The Hartree–Fock weight in H₃CZnH, from energy moments

H₃CZnH has C–Zn–H′ in that order along the threefold axis z, and one H in the yz plane. It has C–H = 1.10 Å, C–Zn = 1.95 Å, Zn–H′ = 1.55 Å and ∠HCZn = 111°. Ĥ is the Coulomb Hamiltonian of 8 electrons (32 more are frozen) in 7 orbitals: 5e⁴ 9a₁² 10a₁² of Hartree–Fock (RHF) in cc-pVDZ, and the span of their 3 most occupied MP2 natural virtuals. Its rounded integrals define a finite-basis problem, not the continuum one. Energies are in mEh, with totals counted from E(RHF) = −1818.011 Eh. The Fock levels are 5e −523 (54% on C), 9a₁ −445 (49% on Zn), 10a₁ −375 (48% on C), 11a₁ 451 (54% on Zn) and 6e 611 (55% on H). Percentages are uncertified weights of orbitals on sets of like atoms and, below, of vectors in excitations i → a of the RHF determinant (only the largest are listed).

ψ is the lowest of 260 ¹A′ states (in Cs), with energy E₀. Bound w = |⟨Φ|ψ⟩|², for the RHF determinant Φ, from its Lanczos coefficients a_k (diagonal) and b_k, which encode its energy moments, and a sharp floor under the second level. Bounds are rounded outwards. Widths are taken from the printed bounds; other table entries, intermediate steps and diagnostics use unrounded values.

As exceptions, (V/D)², the share of the variance and the share of the slack come from the printed numbers.

The second ¹A′ level (81% 10a₁ → 11a₁), rounded down, is β = 547. A verified Cholesky factorization of Ĥ − β plus a rank-one term proves that only ψ lies below it (this step needs the whole matrix, and is not timed below). So w is Φ's whole weight below 547. These are the heaviest excitations in ψ, each with the norm V and mean energy D of its part of ĤΦ, and the first-order weight (V/D)² (all uncertified):
excitation | coupling V | energy D | (V/D)² | weight in ψ
5e² → 6e² | 185 | 1645 | 0.013 | 0.011
5e 10a₁ → 11a₁ 6e | 127 | 1557 | 0.0067 | 0.0050
10a₁² → 11a₁² | 88 | 1111 | 0.0063 | 0.0049
5e 9a₁ → 11a₁ 6e | 56 | 1621 | 0.0012 | 0.00092
9a₁² → 11a₁² | 47 | 1405 | 0.0011 | 0.00086

Their V² make up 95% of the variance, b₁² = 258.96². With a₁ = 0, Cantelli's inequality gives w ≥ 547²/(547² + 258.96²) ≈ 0.816. Next, a₂ = 1686.77, so the Ritz values are 843.385 ∓ √(843.385² + 258.96²) = −38.86 and 1725.63. As E₀ is below the first, averaging (Ĥ − 1725.63)² in Φ gives w ≤ (258.96² + 1725.63²)/1764.49² ≈ 0.978 (Gauss). For the other side, the pivots of the Lanczos matrix minus β start from d₁ = −547, with d₂ = 1686.77 − 547 + 258.96²/547 = 1262.4. Closing the chain with a* = β + b₂²/d₂ = 547 + 447.62²/1262.4 = 705.7 makes β an eigenvalue, with the levels −45.7, 547 and 1891.2 (Gauss–Radau) and the lowest eigenvector (1, −0.1767, 0.1052). No spectrum with these moments has less weight below β (Chebyshev–Markov–Stieltjes), so w ≥ 1/(1 + 0.1767² + 0.1052²) ≈ 0.959.

Repeating this for 7 steps (0.5 ms to find a_k and b_k), the lowest levels also enclose E₀ (Lehmann, Ritz). The last column uses the uncertified w = 0.97436:
k | a_k | b_k | d_k | a* | E₀ ≥ | E₀ ≤ | w ≥ | w ≤ | width/(1 − w)
1 | 0 | 259 | −547 | 424 | −122.6 | 0 | 0.816 | 1 | 7.2
2 | 1687 | 448 | 1262 | 706 | −45.8 | −38.8 | 0.959 | 0.978 | 0.74
3 | 2684 | 998 | 1978 | 1051 | −41.46 | −40.55 | 0.9722 | 0.9755 | 0.13
4 | 2331 | 1044 | 1280 | 1398 | −41.08 | −40.87 | 0.97375 | 0.97465 | 0.035
5 | 3503 | 1073 | 2105 | 1094 | −40.963 | −40.931 | 0.97427 | 0.97444 | 0.0066
6 | 2586 | 1448 | 1493 | 1951 | −40.9510 | −40.9420 | 0.974338 | 0.974395 | 0.0022
7 | 3531 | 1297 | 1580 | 1611 | −40.9479 | −40.9455 | 0.974358 | 0.974376 | 0.00070

At k = 3, 65% of the slack is in the lower bound, whose spectrum puts 0.0055 at 547. The true second level has 5.5×10⁻⁵, and the heaviest excited levels have 0.0032 at 1019 (69% 10a₁² → 11a₁²), 0.0035 at 1643 (84% 5e² → 6e²) and 0.0097 at 1793 (71% 5e² → 6e²), uncertified. Lowering β to 253 or 77 would leave w ≥ 0.9659 or 0.929. Knowing E₀ = −40.95 would give Eckart's w ≥ 547/587.95 ≈ 0.930, and Gordon's w ≤ 1/(1 + (40.95/258.96)²) ≈ 0.976, and then [0.9722, 0.9747] at k = 2, [0.97403, 0.97441] at k = 3 and [0.974301, 0.974378] at k = 4.

Varying C–Zn, with new orbitals each time:
C–Zn | b₁ | a₂ | b₂ | β | w ≥ (Cantelli) | w at k = 2 | w later | heaviest excitation
1.70 Å | 246 | 1664 | 397 | 599 | 0.856 | [0.967, 0.980] | [0.9759, 0.9778] at k = 3 | 1.1% 5e² → 6e²
1.95 Å | 259 | 1687 | 448 | 547 | 0.816 | [0.959, 0.978] | [0.9722, 0.9755] at k = 3 | 1.1% 5e² → 6e²
2.30 Å | 271 | 1654 | 521 | 430 | 0.715 | [0.936, 0.976] | [0.9649, 0.9682] at k = 4 | 1.2% 5e² → 6e²
2.60 Å | 276 | 1604 | 575 | 341 | 0.603 | [0.903, 0.973] | [0.9546, 0.9573] at k = 5 | 2.2% 10a₁² → 11a₁²
3.10 Å | 279 | 1524 | 640 | 236 | 0.416 | [0.822, 0.970] | [0.9197, 0.9236] at k = 6 | 5.6% 10a₁² → 11a₁²

So w falls at each step from 1.70 Å to 3.10 Å.